Ground-state energy of soft matter on a line with the soft-core repulsion 1/(1 + (r/4.65)⁶)

Identical classical particles lie on a line at mean density 1, with the pair energy v(r) = 1/(1 + (r/4.65)⁶). They may coincide. Bound e₀, the infimum of the energy per particle e over all periodic configurations, with any cell and any number of particles in it.

Bounds are rounded outwards (lower ones down, upper ones up). Unless stated otherwise, gaps come from the printed bounds, and shares of the gap are rounded so that they add up.

Poisson summation gives, for any smooth and rapidly falling radial h,
e = [ĥ(0) − h(0)]/2 + ½ Σ n (v − h)(r) + ½ Σ m ĥ(k),
where n is the mean number of partners at distance r, m ≥ 0 is the Bragg intensity at |k| > 0 (1 for each reciprocal vector of a lattice), and transforms use exp(−2πik·x). The first term is Cohn and Kumar's bound if h ≤ v and ĥ ≥ 0. Numerically v̂(0) = 9.7389, and v̂ dips to −0.94 at k = 0.15, so h = v isn't allowed. The evenly spaced crystal has its first Bragg shell at 1.000, and putting that at the dip would take (1.000/0.15) = 6.7 particles per site.

The best trial crystal from a wider scan, and four of its rivals, with each pair on a site costing v(0) = 1. Both v and e use the unrounded r, and e covers all shells, with the tail bounded.
crystal | per site | first three r (n) on other sites | v(r) | e, at most
evenly spaced | 7 | 7 (14), 14 (14), 21 (14) | 0.0791, 0.00134, 0.000118 | 3.5644
evenly spaced | 6 | 6 (12), 12 (12), 18 (12) | 0.178, 0.00337, 0.000297 | 3.5911
evenly spaced | 8 | 8 (16), 16 (16), 24 (16) | 0.0371, 0.000602, 5.29×10⁻⁵ | 3.803
evenly spaced | 5 | 5 (10), 10 (10), 15 (10) | 0.393, 0.0100, 0.000887 | 4.020
evenly spaced | 9 | 9 (18), 18 (18), 27 (18) | 0.0187, 0.000297, 2.61×10⁻⁵ | 4.171
Thick alternating slabs of two crystals do better: evenly spaced with 7 per site (volume 0.96 per particle, e ≤ 3.70572) and evenly spaced with 6 per site (volume 1.06 per particle, e ≤ 3.31091). The lever rule gives them 3/5 and 2/5 of the particles, so e₀ ≤ 3.5478.

A certificate of degree 3. With x = 0.02πr² and y = πk²/0.02, the transform takes x, x², x³ times e⁻ˣ to 0.5 − y, 0.75 − 3y + y², 1.875 − 11.25y + 7.5y² − y³ times 0.02^(−1/2) e⁻ʸ. So
h = (0.9998 + 0.2735x + 0.06647x² − 0.02754x³) e⁻ˣ has
ĥ = 0.02^(−1/2) (1.134765 − 0.163085y − 0.14008y² + 0.02754y³) e⁻ʸ.
Interval arithmetic proves h ≤ v and ĥ ≥ 0. It's nearly tight at r = 0 (v = 1.000, h = 0.9998), r = 6.52 (v = 0.1163, h = 0.1162) and k = 0.15 (ĥ = 0.0050). With ĥ(0) = 8.0240 it gives e₀ ≥ 3.512.

Higher degrees, verified in the same way, with the best of five widths. Gaps are relative to the correlation energy, 1.321, by which the upper bound undercuts the 4.869 of uncorrelated particles. The shells (uncertified) are the first with a weight over 0.001 in the relaxed optimum, the cheapest n, m ≥ 0 that obey Poisson's formula to that degree. No configuration need have them.
degree | x/πr² | r (n) | k (m) | lower bound | gap | seconds (for that width)
3 | 0.02 | 0 (5.49), 6.517 (13.2) | 0.155 (2.05) | 3.5139 | 2.6% | 0.04
7 | 0.012 | 0 (5.56), 6.554 (13.1), 13.073 (12.8) | 0.152 (2) | 3.5322 | 1.2% | 0.06
15 | 0.012 | 0 (5.55), 6.553 (13.1), 13.107 (13.1) | 0.153 (2), 0.305 (2) | 3.5327 | 1.1% | 0.1
27 | 0.012 | 0 (5.55), 6.554 (13.1), 13.107 (13.1) | 0.153 (2), 0.158 (0.0020) | 3.5328 | 1.1% | 0.3
Degree 41 gave no better verified bound. So 3.5328 ≤ e₀ ≤ 3.5478.

The gap, from unrounded values, shell by shell in the best trial state (within a slab, m is multiplied by its density):
crystal, per site | shell | n or m | share of gap
evenly spaced, 7 | r = 0 | 6 | under 0.1%
evenly spaced, 7 | r = 6.72 | 14 | 2.5%
evenly spaced, 7 | k = 0.149 | 2.08 | 1.8%
evenly spaced, 7 | k = 0.298 | 2.08 | 0.3%
evenly spaced, 6 | r = 0 | 5 | under 0.1%
evenly spaced, 6 | r = 6.36 | 12 | 4.2%
evenly spaced, 6 | k = 0.157 | 1.89 | under 0.1%
evenly spaced, 6 | k = 0.314 | 1.89 | 0.7%
The density difference between the slabs, which is intensity near k = 0, supplies 63.6%. Farther shells supply 26.9%.

The last h also proves e₀ ≥ 4.0328ρ − 0.5 at every density ρ. If no two particles are closer than r₀, h ≤ v is only needed beyond it, and degree 41 gives e ≥ 3.5349 for r₀ = 0.1, e ≥ 3.5412 for r₀ = 0.2 and e ≥ 3.5518 for r₀ = 0.3. So no configuration that keeps all particles 0.3 apart can reach e₀.